Bounds from closed walks for the Hubbard model on the chain of edge-sharing hexagons at n = 1

Spin-½ electrons move on an infinite one-dimensional lattice with sites A, B, C and D in each cell. Each cell's bonds, with the far end's cell offset in brackets, are of two types:
  α (legs): A–B, C–D, B–A(1), D–C(1)
  β (rungs): A–C
Coordination numbers are 3 for A and C, and 2 for B and D.

  H = −Σ_bonds t T_ij + Σ_sites U d_i,

with T_ij = Σ_σ (c†_iσ c_jσ + h.c.), n_i = n_i↑ + n_i↓ and d_i = n_i↑ n_i↓. Here t = 1 and U = 4. There is n = 1 electron per site, and e is the ground-state energy per site. What do closed walks prove about e and ⟨d⟩?

Bounds are rounded outwards (lower ones down, upper ones up). Gaps come from the printed bounds, as does the percentage after “at least”, which is rounded down.

The Langer–Mattis bound. The lattice is bipartite, with A and D on one side and B and C on the other, so averaging over particle–hole conjugation makes every ⟨n_iσ⟩ = ½. Then b_iσ = (2n_i,−σ − 1)c_iσ has {b, b†} = 1 and ⟨{c, b†}⟩ = 0, so c and b obey Pauli's principle as two orbitals would. Since d = (c†b + b†c)/4 + n_σ/2, H is quadratic in them apart from U/4 per site, and a level ε of the hopping matrix gives the block [[ε, 0.5], [0.5, 0]] for each spin. Filling the negative levels gives
  e ≥ 1 − avg √(ε² + 1),
where avg is the mean over that matrix's spectrum. The Fermi sea in a staggered magnetic field ±Δ has ⟨d_i⟩ = ¼ − m_i², m_i being its staggered shift of ⟨n_i↑⟩. With |U|m² ≥ 2Δm − Δ²/|U|,
  e ≤ 1 + Δ²/4 − avg √(ε² + Δ²).

At wave number k the levels solve ε⁴ − (5 + 4 cos k)ε² + 6 + 8 cos k + 2 cos 2k = 0. Let w count the walks of j steps to each site. Then Σw², averaged over the start, is M_2j = avg ε^2j.
  From A (and likewise C), by j:
    1: 1 on B(−1), B, C. Σw² = 3.
    2: 3 on A; 1 on A(−1), D(−1), D, A(1). Σw² = 13.
    3: 5 on C; 4 on B(−1), B; 2 on C(−1), C(1); 1 on B(−2), B(1). Σw² = 67.
    4: 13 on A; 7 on A(−1), D(−1), D, A(1); 2 on D(−2), D(1); 1 on A(−2), A(2). Σw² = 375.
    5: 27 on C; 20 on B(−1), B; 16 on C(−1), C(1); 8 on B(−2), B(1); 3 on C(−2), C(2); 1 on B(−3), B(2). Σw² = 2189.
    6: 67 on A; 44 on A(−1), A(1); 43 on D(−1), D; 19 on D(−2), D(1); 12 on A(−2), A(2); 3 on D(−3), D(2); 1 on A(−3), A(3). Σw² = 13089.
  From B (and likewise D), by j:
    1: 1 on A, A(1). Σw² = 2.
    2: 2 on B; 1 on B(−1), C, B(1), C(1). Σw² = 8.
    3: 4 on A, A(1); 2 on D; 1 on A(−1), D(−1), D(1), A(2). Σw² = 40.
    4: 8 on B; 7 on C, C(1); 5 on B(−1), B(1); 2 on C(−1), C(2); 1 on B(−2), B(2). Σw² = 222.
    5: 20 on A, A(1); 14 on D; 9 on D(−1), D(1); 8 on A(−1), A(2); 2 on D(−2), D(2); 1 on A(−2), A(3). Σw² = 1296.
    6: 43 on C, C(1); 40 on B; 28 on B(−1), B(1); 19 on C(−1), C(2); 9 on B(−2), B(2); 3 on C(−2), C(3); 1 on B(−3), B(3). Σw² = 7770.
So M_2 = (2 × 3 + 2 × 2)/4 = 2.5, M_4 = (2 × 13 + 2 × 8)/4 = 10.5, M_6 = (2 × 67 + 2 × 40)/4 = 53.5, M_8 = (2 × 375 + 2 × 222)/4 = 298.5, M_10 = 1742.5 and M_12 = 10429.5.

In x = ε², the square root has negative even derivatives and positive odd ones. So Gauss's quadrature overestimates its mean, and Radau's, with an extra node at x = 0, underestimates it.
  One Gauss node, at M_2: e ≥ 1 − √(2.5 + 1) ≥ −0.8709.
  One Radau node, at M_4/M_2 = 4.2 with weight M_2²/M_4 = 25/42, and Δ = 1.5: 1 + 0.5625 − (17/42) × 1.5 − (25/42)√(4.2 + 2.25) gives e ≤ −0.5563.
More nodes are zeros of the orthogonal polynomials P_(j+1) = εP_j − a_j P_(j−1), with a_j = 2.5, 1.7, 188/85, 1150/799, 2907/2162, 26461/13110. Each sum is of weight × square root, and its bound is certified from unrounded values.
  Gauss, to M_6: 17x² − 109x + 94 = 0 at 1.02683 and 5.38493; 0.66197 × 1.42367 + 0.33803 × 2.52684 ≈ 1.79657, so e ≥ −0.7966.
  Radau, to M_8, Δ = 1.46: 47x² − 369x + 544 = 0 at 1.96713 and 5.88393; 0.21140 × 1.46000 + 0.54638 × 2.02453 + 0.24222 × 2.83117 ≈ 2.10057, so e ≤ −0.5676.
  Gauss, to M_10: 46x³ − 423x² + 929x − 342 = 0 at 0.45945, 2.66560 and 6.07060; 0.39109 × 1.20808 + 0.40415 × 1.91458 + 0.20476 × 2.65906 ≈ 1.79071, so e ≥ −0.7908.
  Radau, to M_12, Δ = 1.46: 285x³ − 3196x² + 10272x − 8777 = 0 at 1.36047, 3.64749 and 6.20607; 0.16036 × 1.46000 + 0.43969 × 1.86871 + 0.22680 × 2.40397 + 0.17315 × 2.88750 ≈ 2.10097, so e ≤ −0.5680.
Walks of 16 steps give −0.7900 ≤ e ≤ −0.5680, and of 24 or 32 steps give −0.7899 ≤ e ≤ −0.5680, in <0.1 s. By Radau's rule the lower formula is at most −0.7898.

Anderson's bound instead spreads one cell of H − μN over equivalent terms of an operator h on the sites A0 B0 A1 B1 C1 A2, numbered from 1, and takes its lowest level over all particle numbers. Sites are named by position, so B1 is site B of cell 1. The best weights, at μ = 2, round to
  h = −0.61(T_12 + T_46)/2 − 3.39(T_23 + T_34)/2 − T_35 − 0.43(d_1 + d_6)/2 + 7.8 d_3 + 0.63 d_5 + 8(d_2 + d_4)/2 + 0.21(n_1 + n_6)/2 − 3.9 n_3 − 0.31 n_5 − 4(n_2 + n_4)/2.
With 0, 1, 2, … electrons the lowest levels are about 0.00, −5.66, −9.24, −10.65, −11.02, −11.074, −11.080, −11.078, −11.03, −10.66, −9.24, −5.66, 0.00. The proved minimum gives e ≥ [−11.0804 + 2 × 4]/4 = −0.7701.
Below, U varies, and the best bounds' gap is relative to |upper bound|.
U | Langer–Mattis | cluster | upper bound | gap
1 | −1.1932 | −1.2721 | −1.1508 | 3.7%
2 | −1.0284 | −1.0760 | −0.9116 | 13%
4 | −0.7899 | −0.7701 | −0.5680 | 36%
8 | −0.5191 | −0.4328 | −0.3045 | 42%
16 | −0.2947 | −0.2156 | −0.1551 | 39%
The cluster is better at U = 4, 8 and 16. At large U the two formulas tend to −5/|U| and −2.5/|U|.

At U = 4, a matrix-product state of bond dimension 100 improves the upper bound to −0.6700, so at least 45% of the gap between the two 32-step bounds lies on the upper side. Thus −0.7701 ≤ e ≤ −0.6700. The lower bound comes from the cluster, as worked above. Since e is concave in U with slope ⟨d⟩, the chord to U = 8 gives ⟨d⟩ ≥ (−0.4328 + 0.6700)/4 ≥ 0.059, and that to U = 1 gives ⟨d⟩ ≤ (−0.6700 + 1.1932)/3 ≤ 0.175. Uncertified, the lower formula's slope is 0.096, and the best trial state has 0.117.